The Neumann gap of a polyomino of 22 squares

· · · A B · ·
· · · C D E ·
· · · · F G H
· · I J K L M
· N O P Q · ·
R S T U · · ·
V · · · · · ·

With ∂ψ/∂n = 0 on the boundary of these 22 unit squares, the continuum −∇² has λ₁ = 0. Bound λ₂. Where is its eigenfunction steepest?

Bounds are rounded outwards (lower ones down, upper ones up). Widths come from the printed bounds.

Let m be the mean of ψ on a square. Over adjacent pairs, Σ(m − m′)² ≤ ∫|∇ψ|², and the variance within the squares is at most ∫|∇ψ|²/π². Adding the variances between and within them gives 1/λ₂ ≤ 1/a + 1/π², where a is the gap of the squares' graph Laplacian.

Dropping AC, EG, GL, HM, OP, PQ, ST and TU leaves a tree. Join every pair of squares by its path. By Cauchy–Schwarz, 22/a is at most the largest total length of the paths through one link.

link | smaller side | sizes | each side's summed distances to it | total length
JK | IJNOPRSTUV | 10, 12 | 27, 25 | 10×12 + 12×27 + 10×25 = 694
IJ | INORSTV | 7, 15 | 17, 40 | 7×15 + 15×17 + 7×40 = 640
FK | ABCDEFGH | 8, 14 | 13, 41 | 8×14 + 14×13 + 8×41 = 622
IO | NORSTV | 6, 16 | 11, 55 | 6×16 + 16×11 + 6×55 = 602
NO | NRSV | 4, 18 | 6, 72 | 4×18 + 18×6 + 4×72 = 468
DF | ABCDE | 5, 17 | 5, 58 | 5×17 + 17×5 + 5×58 = 460
NS | RSV | 3, 19 | 3, 90 | 3×19 + 19×3 + 3×90 = 384
RS | RV | 2, 20 | 1, 109 | 2×20 + 20×1 + 2×109 = 278
BD | AB | 2, 20 | 1, 77 | 2×20 + 20×1 + 2×77 = 214
FG | GH | 2, 20 | 1, 65 | 2×20 + 20×1 + 2×65 = 190
JP | PU | 2, 20 | 1, 61 | 2×20 + 20×1 + 2×61 = 182
KL | LM | 2, 20 | 1, 59 | 2×20 + 20×1 + 2×59 = 178
RV | V | 1, 21 | 0, 129 | 21 + 129 = 150
AB | A | 1, 21 | 0, 97 | 21 + 97 = 118
GH | H | 1, 21 | 0, 85 | 21 + 85 = 106
OT | T | 1, 21 | 0, 81 | 21 + 81 = 102
PU | U | 1, 21 | 0, 81 | 21 + 81 = 102
CD | C | 1, 21 | 0, 79 | 21 + 79 = 100
DE | E | 1, 21 | 0, 79 | 21 + 79 = 100
LM | M | 1, 21 | 0, 79 | 21 + 79 = 100
KQ | Q | 1, 21 | 0, 61 | 21 + 61 = 82

So a ≥ 11/347 and λ₂ ≥ 0.0315. The full Laplacian has the diagonal (2, 2, 2, 4, 2, 3, 4, 2, 2, 3, 4, 3, 2, 2, 4, 4, 2, 2, 3, 3, 2, 1). With 0.0933 taken off it, the pivots are 1.91, 1.38, 1.18, 1.58, 1.27, 1.95, 1.97, 1.40, 1.91, 2.38, 2.57, 1.30, −0.630, 1.91, 2.76, 3.04, 2.06, 1.91, 1.74, 1.62, 0.639, 0.00038. Only M's is negative, so a > 0.0933 and λ₂ ≥ 0.0924. From above, try a bilinear ψ with these corner values:

  ·   ·   · −19 −19 −19   ·   ·
  ·   ·   · −19 −18 −17 −15   ·
  ·   ·   · −18 −15 −13 −13 −12
  ·   ·  10   7  −3  −8 −11 −12
  ·  17  13   8   3  −3 −10 −12
 22  19  16  11   7   3   ·   ·
 23  22  17  13  11   ·   ·   ·
 24  24   ·   ·   ·   ·   ·   ·

Summed from A to V, ∫|∇ψ|² = (4 + 16 + 52 + 88 + 64 + 496 + 96 + 10 + 124 + 436 + 364 + 220 + 16 + 112 + 204 + 196 + 304 + 52 + 124 + 136 + 112 + 16)/6 = 1621/3, ∫ψ² = (12658 + 11998 + 11050 + 8974 + 7600 + 3658 + 4602 + 5188 + 3310 + 718 + 454 + 2410 + 4564 + 9562 + 5286 + 1990 + 376 + 16666 + 12382 + 7378 + 4024 + 19468)/36 = 38579/9 and ∫ψ = −1/2. Without its mean, ψ gives λ₂ ≤ 0.127. On triangles of diameter h, Crouzeix–Raviart elements with Liu's correction, and conforming linear ones, give these lower and upper bounds:

h | edges | lower | upper | width/upper | time
1 | 147 | 0.101 | 0.128 | 21% | 9 ms
1/2 | 558 | 0.108 | 0.119 | 9.2% | 20 ms
1/4 | 2172 | 0.1108 | 0.1149 | 3.6% | 40 ms
1/8 | 8568 | 0.1120 | 0.1136 | 1.4% | 0.3 s (also bounding λ₃ to λ₆)

As the last mesh also gives λ₃ ≥ 0.372, the level is simple. An accurate trial state spends these percentages of its kinetic energy in each square, uncertified:

 ·  ·  · <1  1  ·  ·
 ·  ·  ·  1  4  1  ·
 ·  ·  ·  · 13  3 <1
 ·  ·  3 13 16  6  1
 ·  3  6  8  8  ·  ·
 2  4  3  3  ·  ·  ·
 1  ·  ·  ·  ·  ·  ·

F, J and K take 42% of it, on 14% of the area.